Density-matrix bounds for propadienone (H₂CCCO) as the C1–C2 bond stretches, (8e, 8o)

The model geometry is planar Cs, with these bond lengths in Å: C1–C2 1.31; C2–C3 1.27; C3–O 1.17; C1–H1 1.08; C1–H2 1.08. Angles: C3–C2–C1 160°, O–C3–C2 169°, H1–C1–C2 121°, H2–C1–C2 123°. Dihedrals: O–C3–C2–C1 180°, C3–C2–C1–H1 180°. From there C1–C2 is set to r = 1.1, 1.31, 1.6, 1.9, 2.2 and 2.6 Å, the pieces moving rigidly. At each point H is the Coulomb Hamiltonian of 8 electrons in the 8 natural orbitals of a ¹A′ CASSCF/cc-pVDZ solution, with 10 inner orbitals (10 a′) kept full. This finite model is defined by its integrals in double precision, and its lower bounds say nothing about the continuum.

Orbitals at 1.31 Å (Cs labels; main atomic weights):
1 (a′): σ(C1–C2); C1 2p 39%, C2 2p 28%, C2 2s 21%
2 (a″): π(C2–C3, C3–O); O 2p 42%, C3 2p 37%
3 (a′): mixed; C2 2p 56%, C3 2p 26%
4 (a″): π(C1–C2); C1 2p 39%, C2 2p 35%
5 (a″): π*(C1–C2, C3–O); C1 2p 43%, C3 2p 23%, O 2p 19%
6 (a′): in-plane π*(C2–C3, C3–O); C3 2p 47%, C2 2p 32%
7 (a″): π*(C–C, C–O); C3 2p 38%, C2 2p 34%
8 (a′): σ*(C1–C2); C2 2s 31%, C1 2p 25%, C1 2s 23%

E(r) is H's lowest singlet eigenvalue, in millihartree (mEh) from −189.547 hartree. The correlation energy will mean its depth below the restricted Hartree–Fock solution of H that is reached from Φ, the closed-shell determinant of these orbitals with most weight in that state. How do the lower bounds hold up along this path, and do MP2 or coupled cluster fall below them?

Energy bounds are rounded outwards (lower ones down, upper ones up), and MP2, CCSD and CCSD(T) energies towards E. The bounds' gaps, and the percentages that follow, come from the printed numbers.

⟨H⟩ is linear in the one- and two-electron density matrices (the moments), so its minimum under conditions that every state obeys is a lower bound, here certified in interval arithmetic. The minimizing moments are called the optimum. With annihilators a, occupations n = a†a and their total N, ⟨B†B⟩ ≥ 0 for any linear combination B of monomials aa (D), a†a† (Q) or a†a (G). For aaa (T1) or a†aa (T2), the three-electron terms cancel in ⟨B†B + BB†⟩ ≥ 0. The moments are spin-invariant, and obey the sum rules ⟨X(N − 8)⟩ = ⟨XS_z⟩ = 0 for X = 1 or a†a.

Full CI gives the trial state Ψ (¹A′), which is numerically exact, so the gaps below are the lower bounds' own slack.
r | natural occupations | weight of Φ | correlation energy | E ≤
1.1 Å | 1.99 1.96 1.94 1.93 0.08 0.06 0.03 0.01 | 0.91 | 98.9 | −11.736
1.31 Å | 1.98 1.95 1.94 1.90 0.11 0.06 0.04 0.02 | 0.89 | 117 | −118.305
1.6 Å | 1.96 1.95 1.94 1.79 0.21 0.06 0.05 0.04 | 0.83 | 149 | −79.103
1.9 Å | 1.95 1.94 1.92 1.61 0.39 0.09 0.06 0.05 | 0.73 | 192 | 1.713
2.2 Å | 1.95 1.93 1.83 1.40 0.60 0.18 0.07 0.06 | 0.59 | 243 | 66.10
2.6 Å | 1.95 1.92 1.59 1.17 0.82 0.42 0.07 0.06 | 0.41 | 278 | 113.62

Lower bounds, with each gap as a share of the correlation energy:
r | DQ | DQG | DQG+T1 | DQG+T1+T2
1.1 Å | −534 (528%) | −24.76 (13%) | −16.31 (4.6%) | −12.137 (0.41%)
1.31 Å | −817 (597%) | −134.56 (14%) | −124.36 (5.2%) | −118.970 (0.57%)
1.6 Å | −1044 (648%) | −100.7 (14%) | −87.85 (5.9%) | −80.311 (0.81%)
1.9 Å | −1206 (629%) | −25.4 (14%) | −10.25 (6.2%) | −0.213 (1.0%)
2.2 Å | −1272 (551%) | 34.9 (13%) | 51.73 (5.9%) | 63.61 (1.0%)
2.6 Å | −1296 (507%) | 80.8 (12%) | 99.21 (5.2%) | 111.12 (0.90%)
mean seconds | 0.1 | 0.2 | 0.5 | 4.0

Next is the DQG optimum, uncertified. An eigenvalue is the least value of a condition's mean square over B with coefficients of norm 1 (– if above −10⁻⁵). At 2.2 Å and 2.6 Å another singlet is so close that the optimum may resemble a mixture of states.
r | DQG gap | largest difference from Ψ's occupations | T1 eigenvalue | T2 eigenvalue | gap closed by T1
1.1 Å | 13.024 | 0.010 | −0.012 | −0.024 | 65%
1.31 Å | 16.255 | 0.017 | −0.014 | −0.026 | 63%
1.6 Å | 21.597 | 0.038 | −0.017 | −0.028 | 59%
1.9 Å | 27.113 | 0.047 | −0.020 | −0.031 | 56%
2.2 Å | 31.2 | 0.093 | −0.028 | −0.036 | 54%
2.6 Å | 32.82 | 0.13 | −0.040 | −0.058 | 56%

At 1.31 Å, Ψ has the leading weights |22220000⟩ 0.892, |22202000⟩ 0.029, |22020200⟩ 0.022 (digits are occupations of that point's natural orbitals, in order). The DQG optimum violates T1, for example on orbitals 2 [π(C2–C3, C3–O)], 3 [mixed] and 6 [in-plane π*(C2–C3, C3–O)]. For B = a₆↑a₃↑a₂↓ (braces are anticommutators), {B†, B} = n₂↓n₃↑n₆↑ + (1−n₂↓)(1−n₃↑)(1−n₆↑) = 1 − n₂↓ − n₃↑ − n₆↑ + n₂↓n₃↑ + n₂↓n₆↑ + n₃↑n₆↑ has the mean 0.001 in Ψ, but −0.003 in that optimum. Alone, this inequality gives E ≥ −134.42, closing 0.9% of the gap.

That optimum also violates T2, for example on orbitals 3 [mixed], 6 [in-plane π*(C2–C3, C3–O)] and 7 [π*(C–C, C–O)]. Take B₁ = a†₇↓a₆↓a₃↑ and B₂ = a†₇↓a₆↑a₃↓.
rounded mean of | Ψ | DQG
{B₁†, B₁} = n₃↑n₆↓(1−n₇↓) + (1−n₃↑)(1−n₆↓)n₇↓ = n₇↓ + n₃↑n₆↓ − n₃↑n₇↓ − n₆↓n₇↓ | 0.0058 | 0.0102
{B₂†, B₂} = n₃↓n₆↑(1−n₇↓) + (1−n₃↓)(1−n₆↑)n₇↓ | 0.0038 | 0.0020
{B₁†, B₂} = [(1−n₇↓) + n₇↓]a†₃↑a†₆↓a₆↑a₃↓ = a†₃↑a†₆↓a₆↑a₃↓ | −0.0034 | −0.0076
In the last column the cross term's size exceeds the Cauchy–Schwarz limit √(0.0102×0.0020) = 0.0045. For B = B₁ + B₂, ⟨B†B + BB†⟩ = 0.0102 + 0.0020 − 2×0.0076 = −0.0030, against 0.0028 in Ψ. Alone, this 2×2 block gives E ≥ −134.44, closing 0.7% of the gap.

At 2.6 Å, where the DQG gap is largest in mEh, Ψ has the leading weights |22220000⟩ 0.411, |22202000⟩ 0.261, |22111100⟩ 0.119. The DQG optimum violates T2, for example on orbitals 3 [σ(C1–C2)], 4 [π(C1–C2)], 5 [π*(C1–C2)] and 6 [σ*(C1–C2)]. Take B₁ = a†₄↓a₅↑a₃↑ and B₂ = a†₃↓a₆↑a₃↑.
rounded mean of | Ψ | DQG
{B₁†, B₁} = n₃↑(1−n₄↓)n₅↑ + (1−n₃↑)n₄↓(1−n₅↑) = n₄↓ − n₃↑n₄↓ + n₃↑n₅↑ − n₄↓n₅↑ | 0.358 | 0.364
{B₂†, B₂} = n₃↑(1−n₃↓)n₆↑ + (1−n₃↑)n₃↓(1−n₆↑) | 0.088 | 0.029
{B₁†, B₂} = −[n₃↑ + (1−n₃↑)]a†₃↓a†₅↑a₆↑a₄↓ = −a†₃↓a†₅↑a₆↑a₄↓ | 0.163 | 0.135
In the last column the cross term's size exceeds the Cauchy–Schwarz limit √(0.364×0.029) = 0.103. For B = B₁ − 2B₂, ⟨B†B + BB†⟩ = 0.364 + 4×0.029 − 4×0.135 = −0.060, against 0.058 in Ψ. Alone, this 2×2 block gives E ≥ 81.1, closing 0.9% of the gap.

That optimum also violates T1, for example on orbitals 2 [mixed], 4 [π(C1–C2)], 5 [π*(C1–C2)] and 7 [in-plane π*(C2–C3, C3–O)]. Take B₁ = a₇↑a₅↑a₂↑ and B₂ = a₇↑a₄↑a₂↑.
rounded mean of | Ψ | DQG
{B₁†, B₁} = n₂↑n₅↑n₇↑ + (1−n₂↑)(1−n₅↑)(1−n₇↑) = 1 − n₂↑ − n₅↑ − n₇↑ + n₂↑n₅↑ + n₂↑n₇↑ + n₅↑n₇↑ | 0.004 | 0.010
{B₂†, B₂} = n₂↑n₄↑n₇↑ + (1−n₂↑)(1−n₄↑)(1−n₇↑) | 0.003 | 0.002
{B₁†, B₂} = [n₂↑n₇↑ − (1−n₂↑)(1−n₇↑)]a†₅↑a₄↑ = −(1 − n₂↑ − n₇↑)a†₅↑a₄↑ | 0.001 | 0.017
In the last column the cross term's size exceeds the Cauchy–Schwarz limit √(0.010×0.002) = 0.004. For B = B₁ − B₂, ⟨B†B + BB†⟩ = 0.010 + 0.002 − 2×0.017 = −0.022, against 0.005 in Ψ. Alone, this 2×2 block gains next to nothing.

MP2, CCSD (iterated from the CISD amplitudes) and CCSD(T) are floating-point values for the same H, on the restricted Hartree–Fock solution that Φ relaxes to. A value below a lower bound is marked with the first rung that shows it. A ? means that the printed bounds do not decide. Unmarked values lie above E.
r | HOMO–LUMO gap (hartree) | MP2 | CCSD | CCSD(T)
1.1 Å | 0.55 | 19.4 | −10.54 | −11.43
1.31 Å | 0.49 | −83.5 | −116.31 | −117.80
1.6 Å | 0.40 | −36.7 | −75.2 | −78.16
1.9 Å | 0.31 | 52.5 | 8.4 | 2.66
2.2 Å | 0.25 | 120.6 | 73.6 | 64.51 ?
2.6 Å | 0.22 | 328.5 | 150.1 | 44.1 < DQG
CCSD(T) is below this H's exact energy at 2.6 Å, by at least 111.12 − 44.1 = 67.02 mEh (24% of the correlation energy).

One point's lower bound and another's upper bound enclose E(2.6 Å) − E(1.31 Å), which the trial energies put at 231.925.
conditions | at least | at most | width over that
DQG | 80.8 − (−118.305) = 199.105 | 113.62 − (−134.56) = 248.18 | 21%
DQG+T1 | 99.21 − (−118.305) = 217.515 | 113.62 − (−124.36) = 237.98 | 8.8%
DQG+T1+T2 | 111.12 − (−118.305) = 229.425 | 113.62 − (−118.970) = 232.59 | 1.4%
DQG proves that 1.31 Å is the lowest of these points in this orbital space, whereas DQ cannot rule out 1.1 Å, 1.6 Å, 1.9 Å, 2.2 Å or 2.6 Å.